The low levels of an electron and 5 charges in a centred square

Centre 1 (charge 4) is at (0,0,0); centres 2–5 (charge −0.1) are at height z = 0, 4 from the z axis, at azimuths 0°, 90°, 180° and 270°. They are held fixed. An electron in ℝ³, at distances r₁, …, r₅ from them, has H = −½Δ − 4/r₁ + 0.1/r₂ + 0.1/r₃ + 0.1/r₄ + 0.1/r₅ in atomic units. Which levels lie below −0.605, and in what order?

Bounds are rounded outwards (lower ones down, upper ones up). Gaps come from the printed bounds.

The point group D₄h makes the sites within {2–5} equivalent. Its 10 symmetry sectors are named here by a function that belongs to each, about the centroid, (s) being the invariant one and φ the azimuth; (x,y) and (xz) are 2-fold. The second level of (s) is called 2(s). One s orbital on each of the 5 sites spans 2×(s), (x,y) and (x²−y²), and the 15 p orbitals span (s), 3×(x,y), 2×(z), (xy), (xz), (x²−y²), (z(x²−y²)) and (sin 4φ).

Charge 4 alone has shells at −8, −2 and −8/9, and the others add 0.100 at its site. First-order perturbation theory within each shell is uncertified, and its states, described in brackets, needn't resemble the true ones. Matched to each sector's levels by rank, it puts 1(s) (1s) near −7.900, 1(z) (2p) near −1.902, 2(s) (2s) near −1.900, 1(x,y) (2p) near −1.899, 3(s) (mostly 3d) near −0.8030, 2(z) (3p) near −0.8027, 1(xz) (3d) near −0.7949, 1(xy) (3d) near −0.7887, 2(x,y) (3p) near −0.7865, 4(s) (mostly 3s) near −0.7836 and 1(x²−y²) (3d) near −0.7784.

By Birman–Schwinger, the levels below −(1.1)²/2 are as many as the eigenvalues above 1.1 of Σ ZᵢPᵢₙ/n, where Zᵢ is site i's charge and Pᵢₙ projects on its shell n of Sturmians (hydrogen orbitals with exponent 1.1) in the inner product of −½Δ + 0.605. Past shell N, 0 ≤ 1/n ≤ 1/(N+1). The count is largest with 1/(N+1) for the charge 4 and 0 for the negative ones, and smallest the other way round. The larger count is finite once 4/(N+1) < 1.1, from N = 3 on. Interval arithmetic gives these numbers of levels in each sector, and of states in all:
N | (s) | (x,y) | (z) | (xy) | (xz) | (x²−y²) | others | states | time
2 | ≥2 | ≥1 | ≥1 | ≥0 | ≥0 | ≥0 | ≥0 | ≥5 | 8 ms
3 | 4 | 2 | 2 | 1 | 1 | 1 | 0 | 14 | 20 ms
So exactly 14 states, not counting spin, lie below −0.605.

Moving the exponent from 1.1 until a count changes encloses each level E.
level | N=4 (80 ms) | N=8 (0.2 s) | N=13 (2.0 s) | functions | last gap/(−E)
1(s) | [−8.00, −7.68] | [−8.00, −7.82] | [−7.942, −7.871] | 336 | 0.9%
2(s) | [−1.97, −1.83] | [−1.917, −1.871] | [−1.913, −1.886] | 336 | 1%
3(s) | [−0.863, −0.777] | [−0.812, −0.796] | [−0.8067, −0.7997] | 336 | 0.9%
4(s) | [−0.833, −0.751] | [−0.793, −0.773] | [−0.7875, −0.7793] | 336 | 1%
1(x,y) | [−1.99, −1.83] | [−1.931, −1.886] | [−1.907, −1.895] | 567 | 0.6%
2(x,y) | [−0.828, −0.752] | [−0.804, −0.776] | [−0.795, −0.783] | 567 | 2%
1(z) | [−2.00, −1.84] | [−1.933, −1.890] | [−1.911, −1.899] | 271 | 0.6%
2(z) | [−0.843, −0.769] | [−0.820, −0.792] | [−0.8098, −0.7997] | 271 | 1%
1(xy) | [−0.845, −0.765] | [−0.800, −0.786] | [−0.7907, −0.7883] | 259 | 0.3%
1(xz) | [−0.858, −0.772] | [−0.806, −0.792] | [−0.7968, −0.7946] | 455 | 0.3%
1(x²−y²) | [−0.836, −0.754] | [−0.791, −0.775] | [−0.7809, −0.7784] | 308 | 0.3%
Of 47 pairs of levels in different sectors, these columns order 24, 27 and 39. N = 13 proves 1(s) < (2(s), 1(z), 1(x,y), not fully ordered) < (2(z), 3(s), overlapping) < (1(xz), 2(x,y), 1(xy), 4(s), 1(x²−y²), not fully ordered).

The counts are also what Lehmann's method needs. If (H−λ)(H+0.605) is negative on the span of m independent trial functions of a sector, the top m of its counted levels lie above λ. With Ritz's upper bounds, even-tempered s, p, d and f Gaussians of that symmetry give
1(s) in [−7.90030, −7.89998], 2(s) in [−1.90036, −1.89999], 3(s) in [−0.80403, −0.80326] and 4(s) in [−0.78521, −0.78423] (118 functions, 4.1 s);
1(x,y) in [−1.89897, −1.89881] and 2(x,y) in [−0.78797, −0.78726] (130 functions, 10 s);
1(z) in [−1.90252, −1.90231] and 2(z) in [−0.8041, −0.8029] (51 functions, 2.3 s);
1(xy) in [−0.78950, −0.78880] (41 functions, 2.1 s);
1(xz) in [−0.79591, −0.79502] (54 functions, 5.1 s);
1(x²−y²) in [−0.77953, −0.77887] (84 functions, 3.7 s).
Taking the better of each pair of bounds, 1(s) < 1(z) < 2(s) < 1(x,y) < (2(z), 3(s), overlapping) < 1(xz) < 1(xy) < 2(x,y) < 4(s) < 1(x²−y²).

The first excitation, to 1(z), costs between 5.99 and 6.00. Among the pairs of levels in different sectors that the first-order estimate orders, these bounds confirm 46 and reverse none.

With all lengths times 1.5, N = 13 gives 1(s) in [−8.00, −7.88], 1(z) in [−1.951, −1.926], 2(s) in [−1.945, −1.915], 1(x,y) in [−1.950, −1.925], 3(s) in [−0.8312, −0.8236], 2(z) in [−0.837, −0.820], 1(xz) in [−0.8286, −0.8222], 1(xy) in [−0.8263, −0.8197], 2(x,y) in [−0.831, −0.814], 4(s) in [−0.824, −0.811] and 1(x²−y²) in [−0.8243, −0.8176]. These enclosures don't show that any pair changes order.